Eight neutrons in the 0k17/2 shell with a schematic force: bounds on the ground state

Eight neutrons occupy one j = 17/2 orbit, a finite basis of 18 states. In MeV,
H = n₂ − n₄ − 2 n₆ − n₈ − 3 n₁₀ + 2 n₁₂ + 3 n₁₄,
where n_J counts the pairs of angular momentum J = 0, 2, …, 16. Bound E, the lowest of the 1,514 levels with any total spin I.

After allowing for any numerical error, bounds are rounded outwards (lower ones down, upper ones up), and the certificate's collected terms down. Gaps and percentages come from the printed numbers.

⟨H⟩ depends only on the mean n_J ≥ 0, so minimizing it under any conditions that every state obeys bounds E from below. There are 8·7/2 = 28 pairs, so E ≥ 28·(−3) = −84. That minimum has n₁₀ = 28.

The square of the rank-k multipole operator (k = 1, …, 17) can't be negative. Recoupled into pairs, it is G_k = 8 + 2 Σ R_k(J) n_J ≥ 0, with R_k(J) = −18{17/2 17/2 J; 17/2 17/2 k} (a 6j symbol). With v particles unpaired (the seniority), the quasi-spin Casimir gives n₀ = (8 − v)(12 − v)/36. The levels divide into 1 with v = 0, 8 with v = 2, 117 with v = 4, 550 with v = 6 and 838 with v = 8, so n₀ ≤ 8/3.

Of these 18 inequalities the minimum violates eight. Each step imposes the violated one that raises the bound most. Only the closest runners-up are named, and bounds come from the unrounded minima.
1. G₁ = 8 − (646 n₀ + 622 n₂ + 566 n₄ + 478 n₆ + 358 n₈ + 206 n₁₀ + 22 n₁₂ − 194 n₁₄ − 442 n₁₆)/323 is −9.86 there. Imposing G₁ ≥ 0 gives E ≥ −69.26, at n₁₀ ≈ 23.09 and n₁₆ = 398/81. In its place, G₁₃ (which was −12) would give −72.16, G₂ (which was −12) would give −75.21 and G₉ (which was −4.2) would give −75.97.
2. G₅ ≈ 8 − 2 n₀ − 0.983 n₂ + 0.4206 n₄ + 0.8345 n₆ + 0.0042 n₈ − 0.7209 n₁₀ − 0.0181 n₁₂ + 0.707 n₁₄ − 0.9303 n₁₆ is −13.2 there. Imposing G₅ ≥ 0 gives E ≥ −48.92, at n₆ ≈ 9.00, n₁₀ ≈ 10.30 and n₁₆ ≈ 8.69. In its place, G₁₃ (which was −8.1) would give −54.81, G₂ (which was −6.3) would give −61.47 and G₉ (which was −2.5) would give −63.17.
3. G₄ = 8 + (14212 n₀ + 9229 n₂ + 763 n₄ − 5474 n₆ − 5126 n₈ + 935 n₁₀ + 5489 n₁₂ + 440 n₁₄ − 6256 n₁₆)/7106 is −5.23 there. Imposing G₄ ≥ 0 gives E ≥ −44.25, at n₆ ≈ 6.17, n₁₀ ≈ 13.30, n₁₄ ≈ 2.67 and n₁₆ ≈ 5.86. In its place, G₉ (which was −3.2) would give −44.25.
4. G₉ = 8 − (222870 n₀ − 47265 n₂ − 38985 n₄ + 72885 n₆ − 66921 n₈ + 48371 n₁₀ − 43813 n₁₂ + 78416 n₁₄ + 11084 n₁₆)/111435 is −4.27 there. Imposing G₉ ≥ 0 gives E ≥ −38.07, at n₄ ≈ 0.838, n₆ ≈ 6.83, n₁₀ ≈ 9.90, n₁₂ ≈ 3.06 and n₁₆ ≈ 7.38. In its place, G₁₂ (which was −0.43) would give −43.69.
5. G₆ ≈ 8 + 2 n₀ + 0.6347 n₂ − 0.7703 n₄ − 0.4437 n₆ + 0.6201 n₈ + 0.2212 n₁₀ − 0.6705 n₁₂ + 0.518 n₁₄ − 0.7248 n₁₆ is −0.89 there. Imposing G₆ ≥ 0 gives E ≥ −37.97, at n₄ ≈ 0.0763, n₆ ≈ 6.99, n₈ ≈ 0.476, n₁₀ ≈ 10.05, n₁₂ ≈ 3.36 and n₁₆ ≈ 7.05. In its place, G₁₂ (which was −0.66) would give −37.97.
6. G₁₂ ≈ 8 + 2 n₀ − 1.0065 n₂ + 0.7724 n₄ − 0.6705 n₆ + 0.5802 n₈ − 0.3031 n₁₀ − 0.5584 n₁₂ − 0.0918 n₁₄ − 0.0025 n₁₆ is −1.29 there. Imposing G₁₂ ≥ 0 gives E ≥ −37.86, at n₄ ≈ 0.950, n₆ ≈ 6.42, n₈ ≈ 0.291, n₁₀ ≈ 10.08, n₁₂ ≈ 2.67, n₁₄ ≈ 0.374 and n₁₆ ≈ 7.22.
Now all 18 hold. For a certificate, subtract the conditions with rounded multipliers, collect terms, and give all 28 pairs the lowest coefficient:
H ≥ H − 2.089 G₁ − 2.714 G₅ − 1.044 G₄ − 1.703 G₉ − 0.172 G₆ − 0.08528 G₁₂
≥ −62.4583 + 10.4094 n₀ + 5.5890 n₂ + 0.8777 n₄ + 0.8783 n₆ + 0.8782 n₈ + 0.8784 n₁₀ + 0.8783 n₁₂ + 0.8790 n₁₄ + 0.8796 n₁₆
≥ −62.4583 + 28·0.8777 ≥ −37.89. The unrounded certificate, which isn't printed, proves the stronger −37.86.
Leaving out one group at a time, the linear program falls to −74.05 without the odd-rank G_k and to −44.18 without the even-rank G_k, and can spare seniority.

Trial states in this sector bound E from above. The one of seniority 0, with n_J ≈ 2.67, 0.83, 1.50, 2.17, 2.83, 3.50, 4.17, 4.83, 5.50, gives E ≤ 4.51. The best vector in 1,514 determinants (70 ms), with n_J ≈ 0.03, 1.03, 1.72, 3.45, 2.60, 6.97, 3.09, 3.51, 5.60, gives E ≤ −14.42. The best vector's excess of 23.47 MeV over −37.89 comes from the certificate's terms (multiplier times value in the unrounded state), led by 2.714·2.72 for G₅ (31%), 1.703·3.45 for G₉ (25%), 4.7113·1.03 for n₂ (21%), 1.044·3.63 for G₄ (16%) and 0.172·4.69 for G₆ (3%).

For O of the form a†a†a† (T1) or a†a†a (T2), the three-body terms of O†O + OO† ≥ 0 cancel, which leaves 46 matrix conditions on the n_J, of size ≤ 9. Step 6 violates 29, above all T2 at rank 11/2. That one implies 39 n₀ + 33 n₂ + 8 n₄ + 10 n₆ + 48 n₈ − n₁₀ − 2 n₁₂ + 77 n₁₄ − 57 n₁₆ ≥ 0, where step 6 has −312, and this cut alone gives −36.65. With all 46, a minimum (uncertified) has n_J ≈ 0.00, 0.62, 1.27, 4.12, 2.23, 8.28, 2.76, 2.89, 5.82.
conditions | E ≥ | gap | time
sum rules | −84.00 | 359% | <1 ms
linear program | −37.86 | 121% | 3 ms
+ T1 | −26.86 | 64% | 40 ms
+ T2 | −21.77 | 38% | 0.1 s
Gaps to the upper bound are shares of the 19.36 MeV of binding below 4.94, the mean energy of all states. So −21.77 ≤ E ≤ −14.42 MeV, with the lower bound from the T2 row, whose own certificate isn't printed.

At fixed I, Σ J(J + 1) n_J is fixed too, and each spin gets its own two lower bounds and upper bound. Here are eight of them.
I | levels | linear program | + T1, T2 | E ≤
0 | 12 | −37.86 | −20.86 | −13.54
1 | 10 | −37.81 | −21.05 | −8.51
2 | 32 | −37.70 | −21.36 | −14.42
3 | 30 | −37.55 | −21.67 | −11.19
4 | 51 | −37.34 | −21.75 | −13.55
5 | 48 | −37.08 | −21.58 | −12.89
6 | 66 | −36.77 | −21.37 | −11.96
7 | 61 | −36.41 | −21.12 | −11.74
The ground state lies at or below −14.42. Run on all 40 possible spins, listed or not, the linear program leaves I ≤ 29 for it, the least bound among the rest being −13.73 at I = 30. Adding T1 and T2 leaves I ≤ 19, the least bound among the rest being −14.26 at I = 20. The least of all the spins' bounds, at I = 4, sharpens the result to E ≥ −21.75 MeV.